Quantum Max Cut on a graph with 13 vertices and 26 edges

On 13 qubits, hᵢⱼ = (1 − SWAPᵢⱼ)/2 projects on a singlet. Bound the top eigenvalue λ of Σ hᵢⱼ over the 26 edges 1–2, 1–10, 2–3, 2–9, 2–12, 2–13, 3–4, 4–5, 4–9, 4–12, 4–13, 5–6, 6–7, 6–9, 6–12, 6–13, 7–8, 8–9, 8–11, 8–12, 8–13, 9–10, 10–11, 10–12, 10–13, 12–13.

Bounds are rounded outwards (lower ones down, upper ones up). Percentages come from the printed bounds, and the share of λ that the cut achieves is rounded down.

Any state's score bounds λ from below. A maximum cut, {1,3,5,7,9,11,12,13} | {2,4,6,8,10}, misses 12–13, and scores 25/2 as a product state. Singlets on the matching 1–10, 2–9, 4–5, 6–7, 8–11, 12–13 leave 1/4 on the other edges, and score 6 + 20/4 = 11.

From above, a star of d edges has Σh ≤ (d+1)/2, so the positive parts of 2⟨h⟩ − 1 form a fractional matching. Its dual, yᵢ + yⱼ ≥ 1 with y = 1 on {2,4,6,8,10,12} (0 elsewhere), gives λ ≤ (26 + 6)/2 = 16.

Squares of Hermitian operators are nonnegative, and expand by h² = h and {hᵢⱼ, hᵢₖ} = (hᵢⱼ + hᵢₖ − hⱼₖ)/2. Images are under the 20 symmetries generated by (1 3)(4 10)(5 11)(6 8), (12 13) and (1 5)(2 4)(6 10)(7 11).
  (10 − 4(h₁,₂ + h₂,₃) − 3(h₂,₉ + h₂,₁₂ + h₂,₁₃))² = 100 − 38(h₁,₂ + h₂,₃) − 30(h₂,₉ + h₂,₁₂ + h₂,₁₃) − 8h₁,₃ − 6(h₁,₉ + h₁,₁₂ + h₁,₁₃ + h₃,₉ + h₃,₁₂ + h₃,₁₃) − 4.5(h₉,₁₂ + h₉,₁₃ + h₁₂,₁₃), weight 3, 5 images
  (3 − (h₂,₉ + h₄,₉ + h₆,₉ + h₈,₉ + h₉,₁₀))² = 9 − 3(h₂,₉ + h₄,₉ + h₆,₉ + h₈,₉ + h₉,₁₀) − 0.5(h₂,₄ + h₂,₆ + h₂,₈ + h₂,₁₀ + h₄,₆ + h₄,₈ + h₄,₁₀ + h₆,₈ + h₆,₁₀ + h₈,₁₀), weight 8
  (3 − (h₂,₁₂ + h₄,₁₂ + h₆,₁₂ + h₈,₁₂ + h₁₀,₁₂) − 2h₁₂,₁₃)² ≤ 9 − 2(h₂,₁₂ + h₄,₁₂ + h₆,₁₂ + h₈,₁₂ + h₁₀,₁₂) − 3h₁₂,₁₃ − (h₂,₁₃ + h₄,₁₃ + h₆,₁₃ + h₈,₁₃ + h₁₀,₁₃) (non-edges dropped), weight 8, 2 images
The weighted sum is ≥ 0, with constant 5×3×100 + 8×9 + 2×8×9 = 1716. Dropping non-edges, each coefficient of −h should reach 114:
  10 edges like 1–2: 3×38 = 114
  2–9, 4–9, 6–9, 8–9, 9–10: 3×30 + 8×3 = 114
  10 edges like 2–12: 3×30 + 8×2 + 8×1 = 114
  12–13: 5×3×4.5 + 2×8×3 = 115.5
So λ ≤ 1716/114 < 15.0527.

Diagonalization certifies 14.7019 ≤ λ ≤ 14.7020. Measured from the lower end, the stars are 8.8% off and these squares 2.4%. At level k of a hierarchy, a semidefinite program finds the best sum of squares of degree-k polynomials in Paulis or swaps:
  Pauli level 1 (13 moments): λ ≤ 24.5001, 67% off
  swap level 1 (202 moments, 0.1 s): λ ≤ 14.7607, 0.40% off
  Pauli level 2 (202 moments, 0.2 s): λ ≤ 14.7463, 0.30% off

Uncertified ⟨h⟩ at swap level 1 (in brackets, the top eigenstate), for one edge of each symmetry class: 0.62 (0.62) on 1–2, 0.57 (0.57) on 2–9, 0.57 (0.57) on 2–12, 0.00 (0.00) on 12–13.

Total spin 13/2 scores 0. For each lower total spin S, the top eigenvalue, and its bound from swap level 1 with ⟨hS²⟩ = S(S+1)⟨h⟩ imposed:
  S = 11/2, irrep [12,1], dimension 13 − 1 = 12: x/2 ≈ 4.581, where x² − 12x + 26 = 0; bound 4.582
  S = 9/2, irrep [11,2], dimension 78 − 13 = 65: 8.221; bound 8.295
  S = 7/2, irrep [10,3], dimension 286 − 78 = 208: 11.018; bound 11.190
  S = 5/2, irrep [9,4], dimension 715 − 286 = 429: 13.151; bound 13.336
  S = 3/2, irrep [8,5], dimension 1287 − 715 = 572: 14.702; bound 14.757
  S = 1/2, irrep [7,6], dimension 1716 − 1287 = 429: 13.908; bound 14.143
Only S = 3/2 has a bound reaching λ.

By the printed squares alone, the cut achieves 12.5/15.0527 ≥ 83.0% of λ.